Bounds on the lowest ²B₂ and ⁴B₂ levels of Li₂H⁴⁺ (isosceles triangle with apex angle 120°, R = 2 bohr)

Three electrons move in the continuum around fixed nuclei: Li(1) and Li(2) are each a distance R from H, at an angle of 120°, where R = 2. In atomic units Ĥ = h₁ + h₂ + h₃ + 1/r₁₂ + 1/r₁₃ + 1/r₂₃, with h = −∇²/2 − 3/r_Li(1) − 1/r_H − 3/r_Li(2). Energies omit the nuclear repulsion, 2·3/2 + 9/3.464 ≈ 5.598. The point group is C2v, with Li(1) at (0, 1.73, −0.14), H at (0, 0, 0.86) and Li(2) at (0, −1.73, −0.14). In each of the sectors ²B₂ (transforming like y) and ⁴B₂, the levels are E₀ ≤ E₁ ≤ …, with each multiplet counted once. Enclose E₀.

Bounds are rounded outwards (lower ones and ρ down, upper ones up). Percentage gaps come from the printed numbers.

The simplest bound unites the centres. With the hydrogen-like g_A = −∇²/2 − 7/r_A, h = (3/7)g_Li(1) + (1/7)g_H + (3/7)g_Li(2), so dropping the repulsion and filling each g's shells gives at least −55.125 for doublets (1s² 2s) and −36.75 for quartets (1s 2s 2p). The states of h below −1.18 are counted by the eigenvalues above 1 of its Birman–Schwinger kernel. Expanding that in 1950 Sturmians, with a bound on the rest, shows that eigenvalue number 28 is at most 0.978, so there are only 27: 11×a₁ + 8×b₂ + 5×b₁ + 3×a₂. Gaussian orbitals |i⟩ approximate those, and 3×a₁ + 3×b₂ + b₁ + a₂ more allow for correlation. Bounds on their residuals prove h ≥ Σ eᵢ|i⟩⟨i| − 1.18(1 − P), where P projects on all 35. These are the main ones used below, with their radius about the centre of charge, their mean inverse distance from each kind of centre (which shows where they sit) and their e:

orbital | √⟨r²⟩ | ⟨1/r_Li(1)⟩ | ⟨1/r_H⟩ | e
1a₁ | 1.80 | 1.64 | 0.51 | −5.879
1b₂ | 1.81 | 1.65 | 0.51 | −5.872
2a₁ | 1.30 | 0.59 | 1.23 | −3.384
3a₁ | 1.87 | 0.54 | 0.61 | −2.636
1b₁ | 2.0 | 0.53 | 0.55 | −2.575
2b₂ | 2.0 | 0.61 | 0.65 | −2.422
1a₂ | 2.3 | 0.57 | 0.46 | −2.320
4a₁ | 2.8 | 0.51 | 0.40 | −2.196
5a₁ | 2.4 | 0.50 | 0.71 | −1.893

Without repulsion a configuration has its bare energy, the sum of its e. Bazley's projection restores part of the repulsion: by Cauchy–Schwarz, 1/r₁₂ is at least the operator that is (Q r₁₂ Q)⁻¹ on a set Q of orbital pairs and 0 elsewhere. One use of it is to split Ĥ into pairs, as half the sum of hᵢ + hⱼ + 2/rᵢⱼ. Each term is then above −11.166 (³B₂) as a triplet and −11.166 (¹A₁) as a singlet. That gives (3/4)(−11.166 − 11.166) ≥ −16.749 for doublets, which have on average 3/2 pairs of each kind, and (3/2)(−11.166) ≥ −16.749 for quartets, whose three pairs are all triplets. With the three projected repulsions kept together, a state with an electron outside P is only known to lie above the other two electrons' bound plus that electron's −1.18. That is a ceiling on the bounds, at −11.458 − 1.18 = −12.638 for doublets and −11.458 − 1.18 = −12.638 for quartets. With all pairs in Q, the sectors with the lowest bounds are:

sector | lowest configuration | bare | configurations | E₀ ≥
²B₂ | (1a₁)² 1b₂ | −5.879 − 5.879 − 5.872 = −17.630 | 3840 | −15.497
²A₁ | 1a₁ (1b₂)² | −5.879 − 5.872 − 5.872 = −17.623 | 3860 | −15.482
²B₁ | (1a₁)² 1b₁ | −5.879 − 5.879 − 2.575 = −14.333 | 3300 | −13.091
²A₂ | 1a₁ 1b₂ 1b₁ | −5.879 − 5.872 − 2.575 = −14.326 | 3280 | −13.074
⁴B₂ | 1a₁ 1b₂ 2a₁ | −5.879 − 5.872 − 3.384 = −15.135 | 1733 | −13.815
⁴A₂ | 1a₁ 1b₂ 1b₁ | −5.879 − 5.872 − 2.575 = −14.326 | 1572 | −13.098
⁴A₁ | 1a₁ 1b₂ 2b₂ | −5.879 − 5.872 − 2.422 = −14.173 | 1692 | −12.908
⁴B₁ | 1a₁ 1b₂ 1a₂ | −5.879 − 5.872 − 2.320 = −14.071 | 1548 | −12.822

The next bare energies in ²B₂ are 1a₁ 1b₂ 2a₁ at −15.135, 1a₁ 1b₂ 3a₁ at −14.387 and (1a₁)² 2b₂ at −14.180. The next bare energies in ⁴B₂ are 1a₁ 1b₂ 3a₁ at −14.387, 1a₁ 1b₂ 4a₁ at −13.947 and 1a₁ 1b₂ 5a₁ at −13.644. With Q limited to pairs of the lowest orbitals (35 s in all), the ceiling and the first two levels' bounds are:

orbitals | ²B₂ ceiling | E₀ ≥ | E₁ ≥ | ⁴B₂ ceiling | E₀ ≥ | E₁ ≥
2 | −12.644 | −15.692 | −14.849 | −12.644 | −14.849 | −14.101
3 | −12.642 | −15.682 | −14.099 | −12.642 | −14.099 | −13.912
4 | −12.642 | −15.680 | −13.886 | −12.642 | −13.912 | −13.659
6 | −12.642 | −15.672 | −13.838 | −12.642 | −13.876 | −13.659
9 | −12.640 | −15.653 | −13.801 | −12.640 | −13.847 | −13.354
13 | −12.640 | −15.630 | −13.795 | −12.640 | −13.840 | −13.164
27 | −12.640 | −15.616 | −13.782 | −12.640 | −13.831 | −13.152
31 | −12.640 | −15.586 | −13.777 | −12.640 | −13.827 | −13.145
35 | −12.638 | −15.497 | −13.757 | −12.638 | −13.815 | −13.133

For a normalized ψ of K symmetrized correlated Gaussians, λ = ⟨Ĥ⟩ is an upper bound and r = (Ĥ − λ)ψ is the residual. If λ < ρ ≤ E₁, then (Ĥ − E₀)(Ĥ − ρ) ≥ 0, which gives Temple's E₀ ≥ λ − ‖r‖²/(ρ − λ). Even with half its kinetic energy, h is certified to stay above −12.9. So with T the electrons' kinetic energy and any s > 0, Ĥ + c ≥ (T + s)/2 for c = 38.7 + s/2. Dividing the product by Ĥ + c discounts the residual's short wavelengths, and gives the weighted bound E₀ ≥ λ − μ(ρ + c)/(ρ − λ) for a certified μ ≥ 2⟨r|(T + s)⁻¹|r⟩. Both norms are rounded up far enough to cover the rounding of λ.

²B₂ has ρ = −13.757, s = 10 and c = 43.7:

K | λ | ‖r‖² | μ | Temple's bound | weighted bound | seconds
4 | −15.081 | 49.2 | 0.415 | −52.3 | −24.467 | 0.4
8 | −15.258 | 33.1 | 0.134 | −37.4 | −17.932 | 0.8
16 | −15.315 | 20.1 | 0.0322 | −28.3 | −15.934 | 2.0
32 | −15.329 | 11.9 | 0.00860 | −22.90 | −15.493 | 5.4
64 | −15.3331 | 5.44 | 0.00148 | −18.79 | −15.3613 | 19
128 | −15.33366 | 2.63 | 0.000243 | −17.01 | −15.33828 | 68
256 | −15.333752 | 1.21 | 4.82×10⁻⁵ | −16.102 | −15.334668 | 250

In the last row ρ − λ = 1.576752, so the weighted bound subtracts 4.82×10⁻⁵·29.943/1.576752 ≤ 0.000916.

⁴B₂ has ρ = −13.133, s = 10 and c = 43.7:

K | λ | ‖r‖² | μ | Temple's bound | weighted bound | seconds
4 | −13.682 | 29.9 | 0.163 | −68.2 | −22.758 | 0.4
8 | −13.755 | 15.1 | 0.0517 | −38.1 | −16.296 | 0.8
16 | −13.783 | 10.6 | 0.0194 | −30.1 | −14.696 | 2.1
32 | −13.792 | 5.65 | 0.00559 | −22.37 | −14.052 | 5.8
64 | −13.7947 | 3.52 | 0.00122 | −19.12 | −13.8511 | 20
128 | −13.7952 | 2.02 | 0.000240 | −16.85 | −13.8063 | 72
256 | −13.79534 | 0.806 | 4.70×10⁻⁵ | −15.02 | −13.79751 | 260

In the last row ρ − λ = 0.66234, so the weighted bound subtracts 4.70×10⁻⁵·30.567/0.66234 ≤ 0.00217.

Here are the lower bounds together. In brackets is each one's gap to the best upper bound, relative to the ionization energy (the ion's ground energy, from a separate trial function, less this level's upper bound: −11.454 + 15.333 = 3.879 for ²B₂) and the mean electron repulsion (1.309 for ⁴B₂).

method | ²B₂ | ⁴B₂
united centres | −55.125 (1026%) | −36.75 (1754%)
bare | −17.630 (59%) | −15.135 (102%)
pairs | −16.749 (36%) | −16.749 (226%)
Bazley, 35 orbitals | −15.497 (4.2%) | −13.815 (1.5%)
Temple | −16.102 (20%) | −15.02 (94%)
weighted | −15.334668 (0.024%) | −13.79751 (0.17%)
E₀ ∈ | [−15.334668, −15.333752] | [−13.79751, −13.79534]

⁴B₂ − ²B₂ is in [1.536242, 1.539328], and the first row whose bound on ⁴B₂ proves that order is "bare". Adding at least 5.598 for the centres puts ²B₂ above −9.737, at least 1.985 above separated ground-state Li⁺ + Li²⁺ + H⁺ (at most −(3 − 5/16)² − 9/2 ≤ −11.722, by a screened 1s² trial function). Adding at least 5.598 for the centres puts ⁴B₂ above −8.200, at least 1.300 above separated ground-state Li²⁺ + Li²⁺ + H (−9/2 − 9/2 − 1/2 = −9.5). With only ²A₁ ≥ −15.482 from Bazley's projection, this does not prove ²B₂ to be the lowest doublet. The lowest quartet is ⁴B₂, as the same methods give ⁴A₂ ≥ −13.098, ⁴A₁ ≥ −12.908 and ⁴B₁ ≥ −12.822. The last trial functions have these means, which are not bounds (Σ runs over the electrons or their pairs, and equivalent centres are averaged):

state | kinetic energy | r₁₂ | Σ1/rᵢⱼ | Σ1/r_Li(1) | Σ1/r_H
²B₂ | 11.642 | 2.61 | 2.131 | 4.594 | 1.542
⁴B₂ | 10.168 | 2.65 | 1.309 | 3.837 | 2.252